Moment hierarchy for a compass-type model on the checkerboard lattice, K = (−1, −1)

Spins 1/2 with Pauli matrices σ = (X, Y, Z) sit on the infinite checkerboard lattice (a square lattice with both diagonals in every other square). Its 2D cell has two sites (A1, A2), and A2(−1,0) is A2 shifted by (−1,0) cells. Each cell's six bonds form two symmetry classes:
class 1, K₁ = −1: x-bonds A1–A2, A1–A2(−1,0), A1–A2(0,−1), A1–A2(−1,−1) (making a connected net)
class 2, K₂ = −1: y-bond A1–A1(0,1); z-bond A2–A2(1,0) (making chains)
H = Σ K σᵞᵢσᵞⱼ counts each bond once. Here γ is the bond's own axis. Bound the ground-state energy per site, e.

Bounds and proved ranges are rounded outwards (lower ends down, upper ends up), and a tiny safety margin can shift even round values. Gaps and percentages come from the printed numbers.

Let k₁, k₂ be the means of ⟨σᵞσᵞ⟩ over each class. Then e = −2k₁ − k₂. A symmetry that permutes the bonds' axes permutes X, Y and Z with them, by a rotation that includes time reversal if the permutation is odd. Squares give a first bound. Products are symmetrized, so that anticommuting strings cancel, and a string outside H is bounded by ±1.
Call A1 site 0 and A2, A2(−1,0), A2(0,−1), A2(−1,−1), A1(0,1), A1(0,−1) sites 1 to 6, with T₁ = X₀X₁+X₀X₂+X₀X₃+X₀X₄ and T₂ = Y₀Y₅+Y₀Y₆. For V = −4.5 + T₁ + T₂,
  0 ≤ V² = 20.25 − 9T₁ − 9T₂ + T₁² + 2T₁T₂ + T₂².
On average T₁ = 4k₁, T₂ = 2k₂, T₁² ≤ 16, T₁T₂ = 0 and T₂² ≤ 4, so −36k₁ − 18k₂ ≥ −40.25.
Multiplying by 1/18 gives e ≥ −2.2362.

Any state bounds e from above. These repeat a unit along the given cell vectors, perhaps with commuting or disjoint gates on top, so that interval arithmetic can evaluate them on the infinite lattice.
optimized unit | repeated by | e ≤
two unentangled spins | (1,0) (0,1) | −2 + 10⁻⁶
two spins with 6 commuting gates exp(−iθSᶻSᶻ), one a bond, in local axes | (1,0) (0,1) | −2.0620
one 16-site cluster | (2,2) (2,−2) | −2.0393
one 16-site cluster joined by three 4-site gates | (2,−2) (1,3) | −2.0626

The matrix ⟨P†Q⟩ over any list of operators is positive semidefinite in every state. A ground state averaged over symmetries keeps its energy, so entries can be equated under translations and 8 point operations, and many vanish or coincide by spin symmetries and time reversal. Optimizing over the remaining entries, or moments, is a semidefinite program, whose dual certificate is verified in interval arithmetic. The list is centred on A1, with 1 included, and reach is the sum of an operator's sites' distances from the centre, in bonds. For example, with A1, A2, A1(0,1), A2(−1,0) as sites 0 to 3, the matrix's real part includes
P \ Q | X₀ | X₁ | X₃ | iZ₀Y₂
X₀ | 1 | k₁ | k₁ | k₂
X₁ | k₁ | 1 | ⟨X₁X₃⟩ | 0
X₃ | k₁ | ⟨X₁X₃⟩ | 1 | 0
iZ₀Y₂ | k₂ | 0 | 0 | 1

rung | operators added (how many) | moments | e ≥ | relative gap to −2.0626 | uncertified k₁, k₂ | seconds
1 | X, Y, Z to reach 1 (21); H's own bond strings to reach 1 (6) | 10 | −2.2361 | 8.4% | 0.89, 0.45 | <0.1
2 | X, Y, Z to reach 4 (237); H's own bond strings to reach 5 (86) | 222 | −2.2361 | 8.4% | 0.89, 0.45 | 0.2
3 | other Pauli strings on bonds to reach 3 (240) | 436 | −2.0755 | 0.63% | 0.96, 0.16 | 0.5
4 | products of spins two steps apart to reach 2 (225) | 865 | −2.0671 | 0.22% | 0.96, 0.14 | 1
5 | three-spin products to reach 2 (405) | 1343 | −2.0645 | 0.092% | 0.97, 0.13 | 3
6 | H's own bond strings to reach 6 (116); other Pauli strings on bonds to reach 4 (416); products of spins two steps apart to reach 4 (1143); three-spin products to reach 4 (1971) | 6817 | −2.0638 | 0.058% | 0.97, 0.13 | 120
Three-spin products live on connected triples.

Starting from rung 5's −2.0645, each group of operators is either dropped or extended by one shell, and the extensions' gains were used to choose rung 6:
operators | e ≥ if dropped | next reach (how many) | moments | e ≥ if extended
X, Y, Z | −2.0647 | 5 (357) | 1757 | −2.0644
H's own bond strings | −2.0651 | 6 (116) | 1512 | −2.0644
other Pauli strings on bonds | −2.0649 | 4 (416) | 1479 | −2.0644
products of spins two steps apart | −2.0648 | 3 (621) | 1881 | −2.0642
three-spin products | −2.0671 | 3 (945) | 1844 | −2.0641
Dropping three-spin products costs most, 0.0026 or 137% of that rung's gap. Adding other Pauli strings on bonds gained 0.1606 at first, but only 0.0004 of that is lost by dropping them now.

Rung 6 raises the −2.2362 worked out above to −2.0638, with a separate certificate that isn't printed. So −2.0638 ≤ e ≤ −2.0626. Diagonalizing 16 sites with periods (2,2) (2,−2) gives an uncertified −2.0648, which the lower bound rules out for the infinite lattice. Minimizing and maximizing a mean under rung 5 and e ≤ −2.0626 bounds it too.
symmetry-averaged mean | rung 6, uncertified | best trial state | proved range
k₁ | 0.967 | 0.968 | 0.952 to 0.977
k₂ | 0.130 | 0.126 | 0.109 to 0.157

At other values of K₂, rung 5 and a state with commuting gates, its repeating unit and angles chosen afresh for each row, give these bounds, beside the rung's uncertified means:
K₂ | e ≥ | e ≤ | relative gap | k₁ | k₂
−1.75 | −2.2157 | −2.1868 | 1.3% | 0.85 | 0.29
−1.5 | −2.1521 | −2.1381 | 0.65% | 0.91 | 0.22
−1.25 | −2.1027 | −2.0964 | 0.30% | 0.94 | 0.17
−0.75 | −2.0358 | −2.0350 | 0.039% | 0.98 | 0.10
−0.5 | −2.0158 | −2.0155 | 0.015% | 0.99 | 0.06
0 | −2.0001 | −1.9999 | 0.010% | 1.00 | 0.00